A waveguide of width 4 with two bulges

x | 0 | 3 | 4 | 6 | 9 | 11 | 12 | 16 | 22 | 28 | 30 | 32 | 33
ceiling | 4 | 7 | 5 | 4 | 4 | 2 | 3 | 4 | 7 | 6 | 6 | 3 | 4
floor | 0 | 0 | 0 | 0 | 0 | 0 | 0 | 0 | 0 | 0 | 0 | 0 | 0

Two hard walls run straight between these heights, and level beyond them. Bound the eigenvalues λₙ of −∇² below the continuum.

Bounds are rounded outwards (lower ones down, upper ones up), and all levels with the potential V are rounded down. Gaps and percentages come from the printed numbers, and those over 300% keep two significant digits.

The continuum's edge is π²/16 = 0.6168503. A cross-section of width w costs at least V = π²/w², so the lowest level of −f″ + Vf is a lower bound. Trial states f(x) times the local transverse ground state instead see W = V + (π²(a² + ab + b²)/3 + (a − b)²/4)/w², where a and b are the floor's and ceiling's slopes. So every level of −f″ + Wf is an upper bound (Born–Huang).

x | w | a, b | Ww²
0 to 3 | 4 to 7 | 0, 1 | 4π²/3 + 1/4 = 13.41
3 to 4 | 7 to 5 | 0, −2 | 7π²/3 + 1 = 24.03
4 to 6 | 5 to 4 | 0, −1/2 | 13π²/12 + 1/16 = 10.75
6 to 9 | 4 | 0, 0 | π² = 9.870
9 to 11 | 4 to 2 | 0, −1 | 4π²/3 + 1/4 = 13.41
11 to 12 | 2 to 3 | 0, 1 | 4π²/3 + 1/4 = 13.41
12 to 16 | 3 to 4 | 0, 1/4 | 49π²/48 + 1/64 = 10.09
16 to 22 | 4 to 7 | 0, 1/2 | 13π²/12 + 1/16 = 10.75
22 to 28 | 7 to 6 | 0, −1/6 | 109π²/108 + 1/144 = 9.968
28 to 30 | 6 | 0, 0 | π² = 9.870
30 to 32 | 6 to 3 | 0, −3/2 | 7π²/4 + 9/16 = 17.83
32 to 33 | 3 to 4 | 0, 1 | 4π²/3 + 1/4 = 13.41

At the energy edge − κ², the solution that decays on the left starts with f′/f = κ. By Sturm, a level lies lower exactly if f has a node or ends with f′/f < −κ. In unit steps, integrate with each step's least V at κ = 0.6, and with its largest W at κ = 0.56. The integration carries unrounded values.

to x | w there | least V | f′/f | largest W | f′/f
1 | 5 | 0.395 | 0.465 | 0.838 | 0.688
2 | 6 | 0.274 | 0.330 | 0.536 | 0.552
3 | 7 | 0.201 | 0.205 | 0.372 | 0.402
4 | 5 | 0.201 | 0.123 | 0.961 | 0.710
5 | 9/2 | 0.395 | 0.228 | 0.531 | 0.555
6 | 4 | 0.487 | 0.365 | 0.672 | 0.591
7 | 4 | 0.617 | 0.518 | 0.617 | 0.570
8 | 4 | 0.617 | 0.574 | 0.617 | 0.563
9 | 4 | 0.617 | 0.592 | 0.617 | 0.561
10 | 3 | 0.617 | 0.598 | 1.490 | 1.013
11 | 2 | 1.097 | 0.857 | 3.352 | 1.718
12 | 3 | 1.097 | 0.907 | 3.352 | 1.745
13 | 13/4 | 0.934 | 0.839 | 1.121 | 1.004
14 | 7/2 | 0.806 | 0.762 | 0.955 | 0.843
15 | 15/4 | 0.702 | 0.691 | 0.824 | 0.748
16 | 4 | 0.617 | 0.626 | 0.718 | 0.671
17 | 9/2 | 0.487 | 0.531 | 0.672 | 0.626
18 | 5 | 0.395 | 0.440 | 0.531 | 0.529
19 | 11/2 | 0.326 | 0.355 | 0.430 | 0.432
20 | 6 | 0.274 | 0.275 | 0.356 | 0.339
21 | 13/2 | 0.234 | 0.197 | 0.299 | 0.250
22 | 7 | 0.201 | 0.117 | 0.255 | 0.160
23 | 41/6 | 0.201 | 0.054 | 0.213 | 0.058
24 | 20/3 | 0.211 | 0.008 | 0.224 | −0.022
25 | 13/2 | 0.222 | −0.027 | 0.236 | −0.093
26 | 19/3 | 0.234 | −0.052 | 0.249 | −0.164
27 | 37/6 | 0.246 | −0.067 | 0.262 | −0.247
28 | 6 | 0.260 | −0.069 | 0.277 | −0.365
29 | 6 | 0.274 | −0.055 | 0.274 | −0.625
30 | 6 | 0.274 | −0.040 | 0.274 | −1.775
31 | 9/2 | 0.274 | −0.024 | 0.881 | node
32 | 3 | 0.487 | 0.195 | 1.982 | –
33 | 4 | 0.617 | 0.440 | 1.490 | –

The first ends above −0.6 with no node, so no level is below 0.2568. The second has a node, so λ₁ ≤ 0.3033. These and finer steps give these levels, where with V only the first is a bound:

step | levels with V | with W
1 | 0.2674, 0.3871, 0.3954, 0.5313 | 0.2997, 0.4632
1/4 | 0.2751, 0.4046, 0.4299, 0.5623 | 0.2906, 0.4445, 0.5947
1/32 | 0.2775, 0.4099, 0.4418, 0.5715 | 0.2882, 0.4395, 0.5776

Cutting off a lead 1.5 widths down with a Robin wall of coefficient κ leaves a tail that costs at least its threshold minus κ². So λₙ is at least the smaller of that and the cut region's n-th level, which finite elements bound by Lehmann–Goerisch. The same functions, with tails that decay at the rate κ, give upper bounds. Binding is the edge minus the upper bound.

n | κ | lower | upper | binding/edge | gap/binding
1 | 0.5756 | 0.285382 | 0.285384 | 53.7% | 0.00060%
2 | 0.429 | 0.432722 | 0.432730 | 29.8% | 0.0043%
3 | 0.3447 | 0.497965 | 0.497969 | 19.3% | 0.0034%
4 | 0.1052 | 0.605741 | 0.605768 | 1.80% | 0.24%

Neumann cuts at x = 0 and 33 leave level 5 at or above 0.7652, so exactly four levels lie below the edge. Of the binding energies of the first four, in steps of 1/32, V gives 102%, 112%, 147% and 410%, and W gives 99%, 96%, 33% and nothing.